Relaxation of a shock in a biased exclusion process with up to 3 particles a site

A particle hops from a site with a to a neighbour with b at rate u(a)v(b) times 9/10 to the right and 1/10 to the left, where u(1…3) = 1, 2, 2 and v(0…2) = 3, 2, 2. Detailed balance makes minus the generator similar to a symmetric H = Σhᵢ on the infinite chain. Bound Δ, the infimum of its positive spectrum over finite changes to the empty chain, the full chain and the kink that is empty on the left and full on the right.

All bounds are rounded outwards (lower ones down, upper ones up). The percentage width comes from the printed bounds, as does the percentage after “at least”, which is rounded down.

By occupations, minus the generator has these nonzero blocks on one bond:
01 10: [[3,−3], [−27,27]]/10, eigenvalues 0, 3
02 11 20: [[3,−3,0], [−9,10,−1], [0,−27,27]]/5, characteristic polynomial x(25x² − 200x + 327), eigenvalues 0, (20 − √73)/5, (20 + √73)/5
03 12 21 30: [[3,−3,0,0], [−9,11,−2,0], [0,−18,19,−1], [0,0,−27,27]]/5, eigenvalues 0, 2, 4, 6
13 22 31: [[2,−2,0], [−18,20,−2], [0,−18,18]]/5, eigenvalues 0, 14/5, 26/5
23 32: [[2,−2], [−18,18]]/5, eigenvalues 0, 4
The largest eigenvalue of any block is at most 6. The slowest blocks on two bonds are
001 010 100: [[3,−3,0], [−27,30,−3], [0,−27,27]]/10, eigenvalues 0, 21/10, 39/10
002 011 020 101 110 200: [[6,−6,0,0,0,0], [−18,23,−2,−3,0,0], [0,−54,60,0,−6,0], [0,−27,0,30,−3,0], [0,0,−18,−27,47,−2], [0,0,0,0,−54,54]]/10, eigenvalues 0, 1.79, 3.32, 4.09, 5.77, …
3 particles: eigenvalues 0, 1.53, 3.03, 3.53, 4.51, …
4 particles: eigenvalues 0, 2.16, 3.10, 3.76, 4.47, …
5 particles: eigenvalues 0, 2.16, 2.98, 3.99, 4.30, …
6 particles: eigenvalues 0, 1.74, 3.06, 3.78, 4.51, …
133 223 232 313 322 331: [[2,−2,0,0,0,0], [−18,22,−2,−2,0,0], [0,−18,20,0,−2,0], [0,−18,0,20,−2,0], [0,0,−18,−18,38,−2], [0,0,0,0,−18,18]]/5, characteristic polynomial x(x − 4)(25x² − 200x + 328)(25x² − 300x + 728), eigenvalues 0, (20 − 6√2)/5, (30 − 2√43)/5, 4, (20 + 6√2)/5, …

Upper bounds. A lone particle or hole has the band w(1 − (3/5)cos k), with w = 3 or 4, so Δ ≤ 6/5. A kink's sector has exactly one zero mode, so by min–max the second level of any truncation is at least Δ. The configurations …0033…, …001233…, …0010233…, …002133…, …0013233… give [[6,−6,0,0,0], [−18,29,−3,−4,−4], [0,−27,40,0,0], [0,−36,0,48,0], [0,−36,0,0,47]]/10, whose lowest level is about 0.0641 and whose second is at most 2.11. A droplet, a few particles in the empty chain or holes in the full one, has no zero mode, so its first level counts. It is taken up to translation, at k = 0. Keeping more and more configurations:
sector of | configurations kept | Δ ≤ | seconds, including any abandoned larger truncations
…0033… | 5, 22, 198 | 2.11, 1.39, 1.185 | 0.7
…00133… | 7, 27, 232 | 2.67, 1.71, 1.34 | 0.8
…00233… | 7, 27, 232 | 2.25, 1.63, 1.32 | 0.7
…00200… | 3, 5, 9, 15, 31 | 2.71, 2.43, 2.35, 2.34, 2.34 | 0.04
…00300… | 6, 15, 45, 120, 496 | 3.93, 3.48, 3.36, 3.35, 3.35 | 0.8
…003100… | 10, 31, 122, 441 | 4.77, 4.27, 4.16, 4.15 | 1
…33133… | 3, 5, 9, 15, 31 | 2.66, 2.58, 2.57, 2.57, 2.57 | 0.04
…33033… | 6, 15, 45, 120, 496 | 3.74, 3.53, 3.50, 3.50, 3.50 | 0.9
…330233… | 10, 31, 122, 441 | 4.28, 4.03, 4.00, 4.00 | 1

Lower bounds. Let εₘ be the least nonzero level of m consecutive terms with open ends. Terms more than 1 apart commute, so their products are ≥ 0, and ‖h‖ ≤ 6. Squaring the block and adding its translates, as Knabe did, then gives Δ ≥ (mεₘ − 6)/(m − 1). Gosset and Mozgunov's weights j(m + 1 − j) on the terms give (35/32)(ε₅ − 6/7) at m = 5. More flexibly, a semidefinite program makes Σᵢⱼhᵢhⱼ/(m − |i − j|) − γΣhᵢ/m + Y⊗1 − 1⊗Y ≥ 0 on the block, where Y acts on the excited states of m − 1 terms, within each class of strings that they connect. Over all translates Y cancels and only distant products are missing, so H² ≥ γH and Δ ≥ γ.
m | largest matrix | εₘ ≥ | particles in it | Knabe | Gosset–Mozgunov | unknowns in Y | γ | seconds
2 | 12 | 1.525 | 3 | none | none | 14 | 1.131 | 0.06
3 | 44 | 1.369 | 3 | none | none | 258 | 1.163 | 0.2
4 | 155 | 1.286 | 6 | none | 0.102 | 3918 | 1.166 | 18
5 | 580 | 1.238 | 6 | 0.0475 | 0.416 | – | not run | 2

What mattered at m = 3. Each version of that inequality is limited by a worst block state (uncertified), whose products at distance 0, 1, … add up to about the best γ, in units of its energy. With Y = 0 it has 16, 42, 42% of its energy on successive terms, whereas Y forces equal shares.
version | % of its energy in the leading parts of h, by particles n on the bond | products by distance | γ
Y = 0 | n = 1: 46, n = 3: 39, n = 2: 15 | 2.514, −1.689, 0.0002 | 0.824
no products beyond distance 1 | n = 1: 51, n = 3: 34, n = 2: 8, n = 5: 6, the rest: 1 | 2.670, −1.518 | 1.151
full | n = 1: 56, n = 3: 31, n = 2: 7, n = 5: 5, the rest: 1 | 2.689, −1.529, 0.004 | 1.163

So 1.166 ≤ Δ ≤ 1.185, a width of 1.6% of the upper bound. The sector of …0033… therefore has a level at least 1.2% below the lone particle's and hole's bands.